Moments of a positive wave function for a quadratic-plus-sextic potential in three dimensions

(a) A particle in three dimensions has H = −∇² + V with V = r⁶/4 − 4r² (ħ²/2m = 1). E₀ is its lowest energy with angular momentum ℓ = 3. Enclose E₀ by the method of Handy and Bessis, with no trial state.
(b) As in (a), with V = r⁶/4 − 6r².
(c) As in (a), with V = r⁶/4 − 10r².

Bounds are rounded outwards (lower ones down, upper ones up). Gaps and percentages come from the rounded numbers as printed.

(a) Writing ψ = r³Yf(r), with Y a spherical harmonic, makes f a radial function in 9 dimensions, with ∇²f = f″ + 8f′/r and weight r⁸.

The lowest eigenfunction f is positive, so μₙ = (r²ⁿ e^(−r⁴/8), f) are moments of a positive measure; set μ₀ = 1. Moving H onto the test function gives Eμₙ = (H(r²ⁿ e^(−r⁴/8)), f), which fixes each next moment.

Eμ₀ = 3μ₁/2 gives μ₁ = 2E/3. Now μ₁ ≥ 0, that is E ≥ 0.

Eμ₁ = 7μ₂/2 − 18μ₀ gives μ₂ = (4E² + 108)/21. By Cauchy–Schwarz, μ₀μ₂ − μ₁² ≥ 0, that is 81 − 4E² ≥ 0. Its real zeros are near −4.50 and 4.5000. It is negative for E ≥ 4.51, so E₀ < 4.51.

Eμ₂ = 11μ₃/2 − 44μ₁ gives μ₃ = (8E³ + 1448E)/231. By Cauchy–Schwarz, μ₁μ₃ − μ₂² ≥ 0, that is −4E⁴ + 673E² − 8019 ≥ 0. Its real zeros are near −12.5, −3.59, 3.5924 and 12.5. It is negative on [0, 3.59], so E₀ > 3.59.

So 3.59 ≤ E₀ ≤ 4.51, a gap of 9.0% of the height above the bottom of the well (10.2). Numerically (uncertified) E₀ ≈ 4.082. On the same scale the lower bounds 0.00 and 3.59 miss it by 40% and 4.8%, and the upper by 4.2%.

(b) Eμ₀ = −μ₁/2 gives μ₁ = −2E. Now μ₁ ≥ 0, that is E ≤ 0.

Eμ₁ = 3μ₂/2 − 18μ₀ gives μ₂ = (36 − 4E²)/3. By Cauchy–Schwarz, μ₀μ₂ − μ₁² ≥ 0, that is 9 − 4E² ≥ 0. Its real zeros are near −1.50000 and 1.50. It is negative for E ≤ −1.501, so E₀ > −1.501.

Eμ₂ = 7μ₃/2 − 44μ₁ gives μ₃ = (−8E³ − 456E)/21. By Cauchy–Schwarz, μ₁μ₃ − μ₂² ≥ 0, that is −4E⁴ + 297E² − 567 ≥ 0. Its real zeros are near −8.50, −1.40031, 1.40 and 8.50. It is negative on [−1.4, 0], so E₀ < −1.4.

Eμ₃ = 11μ₄/2 − 78μ₂ gives μ₄ = (−16E⁴ − 5280E² + 39312)/231. By Cauchy–Schwarz, μ₂μ₄ − μ₃² ≥ 0, that is −4E⁶ + 993E⁴ − 73728E² + 154791 ≥ 0. Its real zeros are near −1.47034 and 1.47. It is negative on [−1.501, −1.471], so E₀ > −1.471.

So −1.471 ≤ E₀ ≤ −1.400, a gap of 0.72% of the height above the bottom of the well (9.87). Numerically (uncertified) E₀ ≈ −1.4395. On the same scale the lower bounds −1.501 and −1.471 miss it by 0.62% and 0.32%, and the upper bounds 0.000 and −1.400 by 15% and 0.40%.

(c) Eμ₀ = −9μ₁/2 gives μ₁ = −2E/9. Now μ₁ ≥ 0, that is E ≤ 0.

Eμ₁ = −18μ₀ − 5μ₂/2 gives μ₂ = (4E² − 324)/45. By Cauchy–Schwarz, μ₀μ₂ − μ₁² ≥ 0, that is 4E² − 729 ≥ 0. Its real zeros are near −13.5000 and 13.5. It is negative on [−13.49, 0], so E₀ < −13.49.

Eμ₂ = −44μ₁ − μ₃/2 gives μ₃ = (1528E − 8E³)/45. By Cauchy–Schwarz, μ₁μ₃ − μ₂² ≥ 0, that is 4E⁴ − 793E² − 6561 ≥ 0. Its real zeros are near −14.35982 and 14.4. It is negative on [−14.359, −13.49], so E₀ < −14.359.

Eμ₃ = 3μ₄/2 − 78μ₂ gives μ₄ = (−16E⁴ + 3680E² − 50544)/135. By Cauchy–Schwarz, μ₂μ₄ − μ₃² ≥ 0, that is −4E⁶ + 1457E⁴ − 131232E² + 255879 ≥ 0. Its real zeros are near −14.421910, −12.4, −1.41, 1.41, 12.4 and 14.4. It is negative for E ≤ −14.422, so E₀ > −14.422.

So −14.422 ≤ E₀ ≤ −14.359, a gap of 0.63% of the height above the bottom of the well (9.93). Numerically (uncertified) E₀ ≈ −14.4124. On the same scale the lower bound misses it by 0.097%, and the upper bounds 0.000, −13.490 and −14.359 by 145%, 9.3% and 0.54%.